Three lower bounds compared for a three-term power-law potential in four dimensions

(a) A particle in four dimensions has H = −∇² + V with V = r²/2 + 9r − 1/r (ħ²/2m = 1). E₀ is its lowest energy. Bound E₀ by a solvable potential, by a factorization and by Temple's inequality.
(b) As in (a), with V = r² + 9r − 1/r.

Bounds are rounded outwards (lower ones down, upper ones up), and energy variances are rounded up. Gaps, percentages and ratios of misses come from the rounded numbers as printed.

(a) The ground state has no node, so work among radial states. Here ∇²ψ = ψ″ + 3ψ′/r, with weight r³.

The Coulomb potential V₀ = −6/r has levels eₙ = −36/(2n + 3)². Since
  r(V − V₀ − 41/3) = r³/2 + 9r² − 41r/3 + 5 = (r − 2/3)²(r/2 + 35/12) + (27/4)(r − 20/27)² ≥ 0
min–max gives E₀ ≥ −4 + 41/3 = 29/3.

For real W(r), integrating ‖ψ′ + Wψ‖² by parts gives H = A†A + U, with A = d/dr + W and U = V + div W − W², where div W = W′ + 3W/r (it is enough to treat ψ that vanish near r = 0). As A†A ≥ 0, E₀ ≥ inf U, and a number lies under U if the difference can be written with no negative term. With W = br + a, U = (1/2 − b²)r² + (9 − 2ab)r + 4b − a² + (3a − 1)/r, and inf U is largest near a = 1.54 and b = 0.708. For W = 2r/3 + 5/3,
  div W = 8/3 + 5/r and W² = 4r²/9 + 20r/9 + 25/9
  U = r²/18 + 61r/9 − 1/9 + 4/r
  r(U − 31/3) = r³/18 + 61r²/9 − 94r/9 + 4 = (r − 2/3)²(r/18 + 11/108) + (27/4)(r − 62/81)² ≥ 0
so E₀ ≥ 31/3 > 10.33.

Let E₁ be the next level in this sector. The Coulomb potential V₀ = −12/r has levels eₙ = −144/(2n + 3)². Since
  r(V − V₀ − 163/8) = r³/2 + 9r² − 163r/8 + 11 = (r − 1)²(r/2 + 8) + 2(r − 39/32)² + 15/512 ≥ 0
min–max gives E₁ ≥ −144/25 + 163/8 = 2923/200 > 29/2. If E₁ ≥ ρ, then (H − E₀)(H − ρ) ≥ 0, so a state of mean energy η < ρ and variance σ² gives Temple's bounds η − σ²/(ρ − η) ≤ E₀ ≤ η.

For ψ = (1 + 3r)φ with φ = e^(−3r), (H − 12)ψ = (3r³/2 + 55r²/2 − 54r + 21 − 1/r)φ. Averaging over the normalized φ², ⟨rⁿ⁺¹⟩/⟨rⁿ⟩ = (n + 4)/6, so ⟨1/r²⟩ = 6, ⟨1/r⟩ = 2, ⟨r⟩ = 2/3, ⟨r²⟩ = 5/9, ⟨r³⟩ = 5/9, ⟨r⁴⟩ = 35/54, ⟨r⁵⟩ = 70/81 and ⟨r⁶⟩ = 35/27. Then
  ‖ψ‖² = ⟨9r² + 6r + 1⟩ = 5 + 4 + 1 = 10
  (ψ, (H − 12)ψ) = ⟨9r⁴/2 + 84r³ − 269r²/2 + 9r + 18 − 1/r⟩ = 35/12 + 140/3 − 1345/18 + 6 + 18 − 2 = −113/36
  ‖(H − 12)ψ‖² = ⟨9r⁶/4 + 165r⁵/2 + 2377r⁴/4 − 2907r³ + 4068r² − 2323r + 549 − 42/r + 1/r²⟩ = 35/12 + 1925/27 + 83195/216 − 1615 + 2260 − 4646/3 + 549 − 84 + 6 = 641/24
so η = 12 + (−113/36)/10 = 4207/360 and σ² = (641/24)/10 − (113/360)² < 2.58. Thus E₀ ≥ 4207/360 − 2.58/(29/2 − 4207/360) > 10.76.

So 10.76 ≤ E₀ ≤ 11.69, a gap of 19% of the kinetic energy (4.93). Numerically (uncertified) E₀ ≈ 11.508. On the same scale the lower bounds 9.66, 10.33 and 10.76 miss it by 37%, 24% and 15%, and the upper by 3.7%. Here Temple's inequality comes 1.178/0.748 ≈ 1.6 times closer than the factorization.

(b) The Coulomb potential V₀ = −6/r has levels eₙ = −36/(2n + 3)². Since
  r(V − V₀ − 111/8) = r³ + 9r² − 111r/8 + 5 = r(r − 3/4)² + (21/2)(r − 11/16)² + 19/512 ≥ 0
min–max gives E₀ ≥ −4 + 111/8 = 79/8.

With W = br + a, U = (1 − b²)r² + (9 − 2ab)r + 4b − a² + (3a − 1)/r, and inf U is largest near a = 1.39 and b = 1.00. For W = r + 3/2,
  div W = 4 + 9/(2r) and W² = r² + 3r + 9/4
  U = 6r + 7/4 + 7/(2r)
  r(U − 87/8) = 6r² − 73r/8 + 7/2 = 6(r − 73/96)² + 47/1536 ≥ 0
so E₀ ≥ 87/8 > 10.87.

The Coulomb potential V₀ = −12/r has levels eₙ = −144/(2n + 3)². Since
  r(V − V₀ − 21) = r³ + 9r² − 21r + 11 = (r − 1)²(r + 11) ≥ 0
min–max gives E₁ ≥ −144/25 + 21 = 381/25 > 76/5.

For ψ = (1 + 3r)φ with φ = e^(−3r), (H − 12)ψ = (3r³ + 28r² − 54r + 21 − 1/r)φ. Averaging over the normalized φ², ⟨rⁿ⁺¹⟩/⟨rⁿ⟩ = (n + 4)/6, so ⟨1/r²⟩ = 6, ⟨1/r⟩ = 2, ⟨r⟩ = 2/3, ⟨r²⟩ = 5/9, ⟨r³⟩ = 5/9, ⟨r⁴⟩ = 35/54, ⟨r⁵⟩ = 70/81 and ⟨r⁶⟩ = 35/27. Then
  ‖ψ‖² = ⟨9r² + 6r + 1⟩ = 5 + 4 + 1 = 10
  (ψ, (H − 12)ψ) = ⟨9r⁴ + 87r³ − 134r² + 9r + 18 − 1/r⟩ = 35/6 + 145/3 − 670/9 + 6 + 18 − 2 = 31/18
  ‖(H − 12)ψ‖² = ⟨9r⁶ + 168r⁵ + 460r⁴ − 2898r³ + 4086r² − 2324r + 549 − 42/r + 1/r²⟩ = 35/3 + 3920/27 + 8050/27 − 1610 + 2270 − 4648/3 + 549 − 84 + 6 = 110/3
so η = 12 + (31/18)/10 = 2191/180 and σ² = (110/3)/10 − (31/180)² < 3.64. Thus E₀ ≥ 2191/180 − 3.64/(76/5 − 2191/180) > 10.97.

So 10.97 ≤ E₀ ≤ 12.18, a gap of 23% of the kinetic energy (5.21). Numerically (uncertified) E₀ ≈ 11.908. On the same scale the lower bounds 9.87, 10.87 and 10.97 miss it by 39%, 20% and 18%, and the upper by 5.2%. Here Temple's inequality comes 1.038/0.938 ≈ 1.1 times closer than the factorization.